Contact forces on a line: energy bounds for AAB, AAC and AABC with masses 4 : 1 : 4

Particles on a continuous line, at zero total momentum, have H = Σpᵢ²/2mᵢ − Σgᵢⱼ δ(xᵢ − xⱼ), with ħ = 1, masses m_A = 4, m_B = 1 and m_C = 4, and couplings g_AA = 2, g_AB = 2, g_AC = 2 and g_BC = 1. Like particles are bosons. Bound the bottom E of the spectrum of AAB, AAC and AABC, and test its stability.

Bounds given as decimals are rounded outwards (lower ones down, upper ones up), and decimal values of ε down. Percentages come from the printed numbers.

Pairs. If the kinetic energy is shared out as Σaᵢⱼpᵢⱼ², with pᵢⱼ conjugate to xᵢ − xⱼ, each attractive pair contributes at least −g²/4a. With μ the reduced mass, the naive a = 1/[2μ(N − 1)], for N particles, drops the pairs' overall motion, and Hall and Post's a = (mᵢ + mⱼ)/(2μΣm) does not. Their optimized version also mixes spectators' momenta into each pᵢⱼ (particles are numbered alphabetically). Percentages are gaps to the best upper bound, relative to its size.
For AAB, the attractive pairs AA and AB get a = (1/8, 5/16) and E ≥ −8 + 2 × (−16/5) = −72/5 (54%), or a = (2/9, 25/72) and E ≥ −9/2 + 2 × (−72/25) = −513/50 (9.8%). Optimizing gained nothing, once the mixing was rounded to simple fractions.
For AAC, the attractive pairs AA and AC get a = (1/8, 1/8) and E ≥ −8 + 2 × (−8) = −24 (50%), or a = (1/6, 1/6) and E ≥ −6 + 2 × (−6) = −18 (13%). Optimizing gained nothing.
For AABC, the attractive pairs AA, AB, AC and BC get a = (1/12, 5/24, 1/12, 5/24) and E ≥ −12 + 2 × (−24/5) + 2 × (−12) − 6/5 = −234/5 (93%), or a = (2/13, 25/104, 2/13, 25/104) and E ≥ −13/2 + 2 × (−104/25) + 2 × (−13/2) − 26/25 = −1443/50 (19%). With p₁₂ = (p₁ − p₂)/2, p₁₃ = (p₁ − p₃)/2 + (1/3)p₂ + (23/66)p₄, p₁₄ = (p₁ − p₄)/2 + (1/22)p₃ and p₃₄ = (p₃ − p₄)/2 − (11/34)(p₁ + p₂), the shares can be a = (0.15474, 0.26983, 0.16053, 0.14095), rounded down, and E ≥ −28.11 (16%).

Orderings. Cut space into the orderings of the particles, and split each contact's g into shares y and y′ for the two orderings that meet there. In one ordering, give the particles numbers u that step up by y from left to right. Completing the squares |∂ᵢΨ + 2mᵢuᵢΨ|², with Σmu shifted to 0, absorbs those shares and leaves the energy ε = −2[Σmu² − (Σmu)²/Σm], so E ≥ min ε. One choice is y = g/2. Another is Barta's, 2mᵢuᵢ = −∂ᵢ ln ψ for ψ = exp(−Σκᵢⱼ|xᵢ − xⱼ|) with κ = μg, and then ε is ψ's local energy. Mirror images are counted together.
For AAB, κ = 4 (AA) and 8/5 (AB).
ordering | ε for y = g/2 | 2mu from ψ | its ε
AAB | −8 | −28/5, 12/5, 16/5 | −244/25
ABA | −16 | −28/5, 0, 28/5 | −196/25
Halving is limited by ABA, where u = (0, 1, 2) and E ≥ −2[17 − 9²/9] = −16 (71%). Barta's choice is limited by AAB, and gives E ≥ −244/25 (4.5%).
For AAC, κ = 4 (AA) and 4 (AC).
ordering | ε for y = g/2 | 2mu from ψ | its ε
AAC | −16 | −8, 0, 8 | −16
ACA | −16 | −8, 0, 8 | −16
The local energy is the same in every ordering, so ψ is the exact ground state.
For AABC, κ = 4 (AA), 8/5 (AB), 4 (AC) and 4/5 (BC).
ordering | ε for y = g/2 | 2mu from ψ | its ε
AABC | −346/13 | −48/5, −8/5, 12/5, 44/5 | −122/5
AACB | −262/13 | −48/5, −8/5, 36/5, 4 | −658/25
ABAC | −496/13 | −48/5, −4/5, 8/5, 44/5 | −546/25
ABCA | −332/13 | −48/5, −4/5, 4/5, 48/5 | −586/25
ACAB | −304/13 | −48/5, −4/5, 32/5, 4 | −618/25
BAAC | −304/13 | −4, −32/5, 8/5, 44/5 | −578/25
Halving is limited by ABAC, where u = (0, 1, 2, 3) and E ≥ −2[53 − 21²/13] = −496/13 (58%). Barta's choice is limited by AACB, and gives E ≥ −658/25 (8.7%).

Best shares. Maximizing min ε, with y + y′ ≥ g at each contact, is a convex problem, whose solution is rounded here. The last column compares its multipliers with the orderings' probabilities in the best one-term trial state shown below, each rounded so that they add up to 1. For AAB:
ordering | y | ε | probability
AAB | 1, 1.235 | −9.352 | 0.799 / 0.786
ABA | 0.765, 0.765 | −9.364 | 0.201 / 0.214
So E ≥ −9.364, and with six decimals in y, E ≥ −9.354 (0.12%, 0.04 s).
For AABC:
ordering | y | ε | probability
AABC | 1, 1.305, 0.01 | −24.23 | 0.096 / 0.098
AACB | 1, 1.044, 0.99 | −24.25 | 0.232 / 0.215
ABAC | 0.795, 0.695, 0.926 | −24.25 | 0.098 / 0.105
ABCA | 0.866, 0.5, 1.074 | −24.23 | 0.093 / 0.097
ACAB | 1.04, 0.956, 1.134 | −24.23 | 0.237 / 0.232
BAAC | 1.205, 1, 0.96 | −24.24 | 0.244 / 0.253
So E ≥ −24.25, and with six decimals in y, E ≥ −24.235 (0.058%, 0.03 s).

Upper bounds. The state exp(−Σ c × gap between neighbours) is continuous if each rate c depends only on the two groups that the gap separates, and an ordering then has weight Π1/c, as does its mirror image.
For AAB, ψ has c = 28/5 (A|AB) and 16/5 (B|AA), and the weighted mean of its ε gives E ≤ −28/3. Rates (5.7, 3.1) give −9.340, and a sum of six such terms gives −9.343 (0.2 s).
For AABC, ψ has c = 48/5 (A|ABC), 4 (B|AAC), 44/5 (C|AAB), 56/5 (AA|BC) and 52/5 (AB|AC), and the weighted mean of its ε gives E ≤ −24.20. A sum of six such terms gives −24.221 (1.2 s).

Result. The same method bounds the fragments, whose energies are the break-up thresholds. For AAB, −9.354 ≤ E ≤ −9.343. The thresholds obey E(AA) ≥ −4 and E(AB) ≥ −8/5, so AAB is stable by at least 5.3. For AAC, E = −16. The thresholds obey E(AA) ≥ −4 and E(AC) ≥ −4, so AAC is stable by at least 12. For AABC, −24.235 ≤ E ≤ −24.221. The thresholds obey E(AAC) ≥ −16.000, E(AAB) ≥ −9.354, E(ABC) ≥ −7.219 and E(AC) + E(AB) ≥ −5.600, and the rest are no lower than the last, so AABC is stable by at least 8.2.